Ising sawtooth chain, with J₁, J₂, J₃, J₄, J₅ and h

Each cell of an infinite sawtooth chain has spins a and b, each ±1. A prime marks a spin of the previous cell, and a double prime one of the cell before that. The energy is the sum over cells of w = J₁aa′ + J₂(ab + ab′) + J₃bb′ + J₄aa′b′ + J₅(ba′ + ab″) − h(a + b). Bound the least energy per cell, E₀, over all sequences, for (J₁, J₂, J₃, J₄, J₅, h) = (3, 2, 2, −1, 2, 1), (1, 1, 2, 2, −1, 2) and (−1, −1, 5, 1, 4, 1).

Write a cell (a, b) as U = ++, X = +−, Y = −+ or D = −−. A sequence is a walk v → v′ on 16 states, the last two cells, and w(x) is the cost of appending x. For any function u, u(v′) − u(v) telescopes, so E₀ ≥ min [w + u(v′) − u(v)] over all steps. Any cycle's mean cost is an upper bound, and the best u reaches the minimum mean cycle.

For (3, 2, 2, −1, 2, 1), no step is cheaper than appending U to XD, so E₀ ≥ −3 − 2 − 1 − 4 − 2 = −12. Let fₖ(v) = min [w + fₖ₋₁(v′)], with f₀ = 0, be the least cost of k steps from v.

v | w(U) | w(X) | w(Y) | w(D) | f₁ | f₂ | f₃ | f₄
UU | 10 | 0 | −4 | −6 | −6 | −14 | −18 | −24
UX | 4 | 2 | −6 | 0 | −6 | −12 | −16 | −22
UY | 2 | 0 | −4 | 2 | −4 | −8 | −12 | −16
UD | −8 | −2 | −2 | 12 | −8 | −12 | −18 | −24
XU | 6 | −4 | 0 | −2 | −4 | −10 | −16 | −20
XX | 0 | −2 | −2 | 4 | −2 | −8 | −12 | −18
XY | −2 | −4 | 0 | 6 | −4 | −10 | −16 | −20
XD | −12 | −6 | 2 | 16 | −12 | −16 | −22 | −28
YU | 10 | 0 | −4 | −6 | −6 | −14 | −18 | −24
YX | 4 | 2 | −6 | 0 | −6 | −12 | −16 | −22
YY | 2 | 0 | −4 | 2 | −4 | −8 | −12 | −16
YD | −8 | −2 | −2 | 12 | −8 | −12 | −18 | −24
DU | 6 | −4 | 0 | −2 | −4 | −10 | −16 | −20
DX | 0 | −2 | −2 | 4 | −2 | −8 | −12 | −18
DY | −2 | −4 | 0 | 6 | −4 | −10 | −16 | −20
DD | −12 | −6 | 2 | 16 | −12 | −16 | −22 | −28

Cutting the walk into free pieces of k steps gives E₀ ≥ min fₖ/k = −12, −8, −22/3, −7. Karp's algorithm finds the cycle (UXD), which gives E₀ ≤ −16/3, leaving gaps of 31%, 13%, 9.4%, 7.8%. Gaps are relative to the full range of the energy per cell, from the minimum to the maximum mean cycle, 64/3. Take u = min [fₖ + (16/3)k] over k = 0 to 4. Then no excess Δ = w + u(v′) − u(v) + 16/3 is negative:

v | u | Δ(U) | Δ(X) | Δ(Y) | Δ(D)
UU | −10/3 | 46/3 | 22/3 | 14/3 | 0
UX | −4/3 | 32/3 | 26/3 | 2/3 | 0
UY | 0 | 4 | 4 | 4/3 | 14/3
UD | −8/3 | 0 | 6 | 6 | 40/3
XU | 0 | 8 | 0 | 16/3 | 2/3
XX | 0 | 16/3 | 10/3 | 10/3 | 8/3
XY | 0 | 0 | 0 | 16/3 | 26/3
XD | −20/3 | 0 | 6 | 14 | 64/3
YU | −10/3 | 46/3 | 22/3 | 14/3 | 0
YX | −4/3 | 32/3 | 26/3 | 2/3 | 0
YY | 0 | 4 | 4 | 4/3 | 14/3
YD | −8/3 | 0 | 6 | 6 | 40/3
DU | 0 | 8 | 0 | 16/3 | 2/3
DX | 0 | 16/3 | 10/3 | 10/3 | 8/3
DY | 0 | 0 | 0 | 16/3 | 26/3
DD | −20/3 | 0 | 6 | 14 | 64/3

Δ vanishes along XD → DU → UX → XD, which repeats (UXD), so E₀ = (2J₂ + 3J₄ − J₁ − J₃ − 6J₅)/3 = −16/3. No other cycle ties. A cheapest fault, …(UXD) UDUXD (UXD)…, pays 2/3 on DU → UD. Now vary h ≥ 0 alone. As E₀ is concave, certificates at the crossings and limits (not shown) prove the whole table.

a ground state | E₀ | range
(UXD) | −16/3 | 0 ≤ h ≤ 4/3
(UXYUD) | (−24 − 2h)/5 | 4/3 ≤ h ≤ 8
(UY) | −h | 8 ≤ h ≤ 12
(U) | 12 − 2h | h ≥ 12

For (1, 1, 2, 2, −1, 2), no step is cheaper than appending U to UX, so E₀ ≥ 1 − 2 − 2 − 2 − 4 = −9.

v | w(U) | w(X) | w(Y) | w(D) | f₁ | f₂ | f₃ | f₄
UU | 1 | 1 | −3 | 1 | −3 | −10 | −19 | −24
UX | −9 | −1 | −1 | 11 | −9 | −14 | −21 | −30
UY | −3 | −7 | 5 | 5 | −7 | −16 | −21 | −28
UD | −5 | −1 | −1 | 7 | −5 | −10 | −17 | −26
XU | 3 | 3 | −5 | −1 | −5 | −12 | −21 | −26
XX | −7 | 1 | −3 | 9 | −7 | −12 | −19 | −28
XY | −1 | −5 | 3 | 3 | −5 | −14 | −19 | −26
XD | −3 | 1 | −3 | 5 | −3 | −8 | −17 | −24
YU | 1 | 1 | −3 | 1 | −3 | −10 | −19 | −24
YX | −9 | −1 | −1 | 11 | −9 | −14 | −21 | −30
YY | −3 | −7 | 5 | 5 | −7 | −16 | −21 | −28
YD | −5 | −1 | −1 | 7 | −5 | −10 | −17 | −26
DU | 3 | 3 | −5 | −1 | −5 | −12 | −21 | −26
DX | −7 | 1 | −3 | 9 | −7 | −12 | −19 | −28
DY | −1 | −5 | 3 | 3 | −5 | −14 | −19 | −26
DD | −3 | 1 | −3 | 5 | −3 | −8 | −17 | −24

So E₀ ≥ min fₖ/k = −9, −8, −7, −15/2. Karp's algorithm finds the cycle (UYX), which gives E₀ ≤ −7, leaving gaps of 17%, 8.3%, 0, 4.2%. Gaps are relative to the full range, 12. Take u = min [fₖ + 7k] over k = 0 to 4. Then no excess Δ = w + u(v′) − u(v) + 7 is negative:

v | u | Δ(U) | Δ(X) | Δ(Y) | Δ(D)
UU | 0 | 8 | 6 | 2 | 8
UX | −2 | 0 | 8 | 8 | 20
UY | −2 | 6 | 0 | 12 | 14
UD | 0 | 2 | 6 | 6 | 14
XU | 0 | 10 | 8 | 0 | 6
XX | 0 | 0 | 8 | 4 | 16
XY | 0 | 6 | 0 | 8 | 10
XD | 0 | 4 | 8 | 4 | 12
YU | 0 | 8 | 6 | 2 | 8
YX | −2 | 0 | 8 | 8 | 20
YY | −2 | 6 | 0 | 12 | 14
YD | 0 | 2 | 6 | 6 | 14
DU | 0 | 10 | 8 | 0 | 6
DX | 0 | 0 | 8 | 4 | 16
DY | 0 | 6 | 0 | 8 | 10
DD | 0 | 4 | 8 | 4 | 12

Δ vanishes along YX → XU → UY → YX, which repeats (UYX), so E₀ = (6J₅ − J₁ − 2J₂ − J₃ − 3J₄ − 2h)/3 = −7. No other cycle ties. A cheapest fault, …(UYX) YX (UYX)…, pays 8 on YX → XY. Now vary J₃ alone.

a ground state | E₀ | range
(UY) | J₃ − 5 | J₃ ≤ −1
(UYX) | (−19 − J₃)/3 | −1 ≤ J₃ ≤ 13/2
(UDYX) | −2 − J₃ | J₃ ≥ 13/2

For (−1, −1, 5, 1, 4, 1), no step is cheaper than appending Y to UD, so E₀ ≥ −1 − 5 − 1 − 8 = −15.

v | w(U) | w(X) | w(Y) | w(D) | f₁ | f₂ | f₃ | f₄
UU | 9 | −5 | 7 | −11 | −11 | −26 | −33 | −44
UX | −1 | 5 | −3 | −1 | −3 | −14 | −27 | −36
UY | 1 | 3 | −1 | −3 | −3 | −18 | −25 | −36
UD | −5 | 17 | −15 | 3 | −15 | −22 | −33 | −48
XU | 1 | −13 | 15 | −3 | −13 | −18 | −27 | −40
XX | −9 | −3 | 5 | 7 | −9 | −22 | −27 | −36
XY | −7 | −5 | 7 | 5 | −7 | −18 | −33 | −40
XD | −13 | 9 | −7 | 11 | −13 | −26 | −31 | −40
YU | 9 | −5 | 7 | −11 | −11 | −26 | −33 | −44
YX | −1 | 5 | −3 | −1 | −3 | −14 | −27 | −36
YY | 1 | 3 | −1 | −3 | −3 | −18 | −25 | −36
YD | −5 | 17 | −15 | 3 | −15 | −22 | −33 | −48
DU | 1 | −13 | 15 | −3 | −13 | −18 | −27 | −40
DX | −9 | −3 | 5 | 7 | −9 | −22 | −27 | −36
DY | −7 | −5 | 7 | 5 | −7 | −18 | −33 | −40
DD | −13 | 9 | −7 | 11 | −13 | −26 | −31 | −40

So E₀ ≥ min fₖ/k = −15, −13, −11, −12. Karp's algorithm finds the cycle (UDY), which gives E₀ ≤ −11, leaving gaps of 18%, 9.1%, 0, 4.5%. Gaps are relative to the full range, 22. Take u = min [fₖ + 11k] over k = 0 to 4. Then no excess Δ = w + u(v′) − u(v) + 11 is negative:

v | u | Δ(U) | Δ(X) | Δ(Y) | Δ(D)
UU | −4 | 20 | 10 | 22 | 0
UX | 0 | 8 | 16 | 8 | 6
UY | 0 | 8 | 14 | 10 | 4
UD | −4 | 8 | 32 | 0 | 14
XU | −2 | 10 | 0 | 28 | 6
XX | 0 | 0 | 8 | 16 | 14
XY | 0 | 0 | 6 | 18 | 12
XD | −4 | 0 | 24 | 8 | 22
YU | −4 | 20 | 10 | 22 | 0
YX | 0 | 8 | 16 | 8 | 6
YY | 0 | 8 | 14 | 10 | 4
YD | −4 | 8 | 32 | 0 | 14
DU | −2 | 10 | 0 | 28 | 6
DX | 0 | 0 | 8 | 16 | 14
DY | 0 | 0 | 6 | 18 | 12
DD | −4 | 0 | 24 | 8 | 22

Δ vanishes along DY → YU → UD → DY, which repeats (UDY), so E₀ = (2J₂ − J₁ − J₃ − 3J₄ − 6J₅)/3 = −11. No other cycle ties. A cheapest fault, …(UDY) DY (UDY)…, pays 12 on DY → YD. Now vary h ≥ 0 alone.

a ground state | E₀ | range
(UDY) | −11 | 0 ≤ h ≤ 5
(UX) | −6 − h | 5 ≤ h ≤ 17
(U) | 11 − 2h | h ≥ 17